Bounds on the spin states of a dimer of edge-sharing t₂g ions with two electrons

The cluster has six orbitals and two electrons, with model parameters in eV:
- ion A: orbitals xz, yz and xy at ε = 0, with xz and yz raised by 0.5; U = 2, J = 0.3
- ion B: orbitals xz, yz and xy at ε = −1, with xz and yz raised by 0.5; U = 2, J = 0.3
Each atom has Σ εᵢnᵢ + U Σ nᵢ↑nᵢ↓, plus Kanamori's (U − 5J/2)nᵢnⱼ − 2J Sᵢ·Sⱼ + J(c†ᵢ↑c†ᵢ↓cⱼ↓cⱼ↑ + h.c.) for each pair of its orbitals. The hopping −t Σσ (c†ᵢσ cⱼσ + h.c.) has t = 1.4 for A(xy)–B(xy); t = −0.2 for A(xz)–B(yz) and A(yz)–B(xz).

E(S) is this finite model's lowest energy with total spin S, measured from −1 eV, the rounded minimum without hopping. Which spin is lowest, and how much of the Hilbert space does a proof need?

Bounds are rounded outwards (lower ones down, upper ones up, after a tiny safety margin that can shift even round values). Unless stated otherwise, differences and percentages come from the printed numbers.

Write n(s) for an atom with n electrons and spin s. The atomic multiplets used below are
- A: 0(0) at 0; 1(1/2) at 0 and 0.5; 2(1) at 1.6; 2(0) at 1.874, 2.7 and 3.426
- B: 0(0) at 0; 1(1/2) at −1 and −0.5; 2(1) at −0.4; 2(0) at −0.126, 0.7 and 1.426

Sort the states of spin S into classes by the multiplet on each atom. If a state's parts have lengths xₖ, then ⟨H⟩ ≥ Σ fₖxₖ² − 2Σ τₖₗxₖxₗ, where fₖ is class k's atomic energy and τₖₗ, for l < k, is the norm of the hopping between two classes. So this comparison matrix's lowest eigenvalue bounds E(S) from below. H also conserves the parity of the electron count in each of {A(xz), B(yz)}, {A(yz), B(xz)} and {A(xy), B(xy)}, so each parity sector can have its own matrix, and E(S) is at least the least of their bounds. Numerically a lowest state lies in (even, even, even) for S = 0 and (odd, even, odd) for S = 1. There the matrix has eight classes for S = 0 and four classes for S = 1.

class | A B | f | τ to earlier rows, S = 0 | τ to earlier rows, S = 1 | x² at the bound, S = 0 | true weight
1 | 1(1/2) 1(1/2) | 0 | – | no such state | 0.629 | 0.630
2 | 1(1/2) 1(1/2) | −0.5 + 1 = 0.5 | no such state | – | – | –
3 | 1(1/2) 1(1/2) | 0.5 − 1 + 1 = 0.5 | no such state | – | – | –
4 | 0(0) 2(1) | 0.6 | no such state | 1.40 to 2, 0.200 to 3 | – | –
5 | 0(0) 2(0) | 0.874 | 1.90 to 1 | no such state | 0.262 | 0.262
6 | 1(1/2) 1(1/2) | 1 | 0.0806 to 5 | no such state | 0.001 | 0.00004
7 | 0(0) 2(0) | 1.7 | 0.283 to 6 | no such state | <10⁻⁵ | <10⁻⁵
8 | 0(0) 2(0) | 2.426 | 0.565 to 1, 0.271 to 6 | no such state | 0.010 | 0.010
9 | 2(1) 0(0) | 2.6 | no such state | 0.200 to 2, 1.40 to 3 | – | –
10 | 2(0) 0(0) | 2.874 | 1.90 to 1, 0.0806 to 6 | no such state | 0.093 | 0.093
11 | 2(0) 0(0) | 3.7 | 0.283 to 6 | no such state | <10⁻⁵ | <10⁻⁵
12 | 2(0) 0(0) | 4.426 | 0.565 to 1, 0.271 to 6 | no such state | 0.005 | 0.005

With their entries unrounded, the matrices' lowest eigenvalues are at least −2.0753 and −0.9027. Next, keep all states below a cut in f. Alone they give an upper bound. Keeping their coupling to the rest, whose own block is replaced by floors from its comparison matrix, gives a lower bound. For S = 0 the cuts keep 6 and 16 of 21 states. The last row is a verified diagonalization, and the others took 0.05 s in all.

method | E(0) | E(1)
classes by charge alone | ≥ −2.104 | ≥ −1.463
classes by multiplet | ≥ −2.076 | ≥ −0.903
classes by multiplet and parity | ≥ −2.076 | ≥ −0.903
cut at 1 eV | [−2.076, −1.510] | [−0.903, −0.865]
cut at 3 eV | [−2.072, −2.040] | [−0.903, −0.902]
all states | [−2.0713, −2.0712] | [−0.9027, −0.9026]

For S = 0 the multiplet bound in the sector shown misses the last row's upper end by 0.0041 eV, or 0.20% of |E(0)|, which measures the gain from hopping. Making the true state's couplings between classes all negative accounts for 99% of the unrounded slack; that part is interference around loops of classes. The ground state is a singlet, and the triplet is 1168.5 to 1168.7 meV higher. Given its upper bound, the rows down to classes by charge alone already exclude the other spin shown.

With every hopping scaled, the bound by multiplet and parity and a numerical eigenvector give these brackets.

factor | E(0) | E(1) | width/|E(0)|
0.25 | [−0.27855, −0.27838] | [−0.00001, 0.00001] | 0.061%
0.5 | [−0.8176, −0.8164] | [−0.16903, −0.16902] | 0.15%
1.5 | [−3.4092, −3.4014] | [−1.65100, −1.65099] | 0.23%
2 | [−4.772, −4.760] | [−2.41053, −2.41052] | 0.25%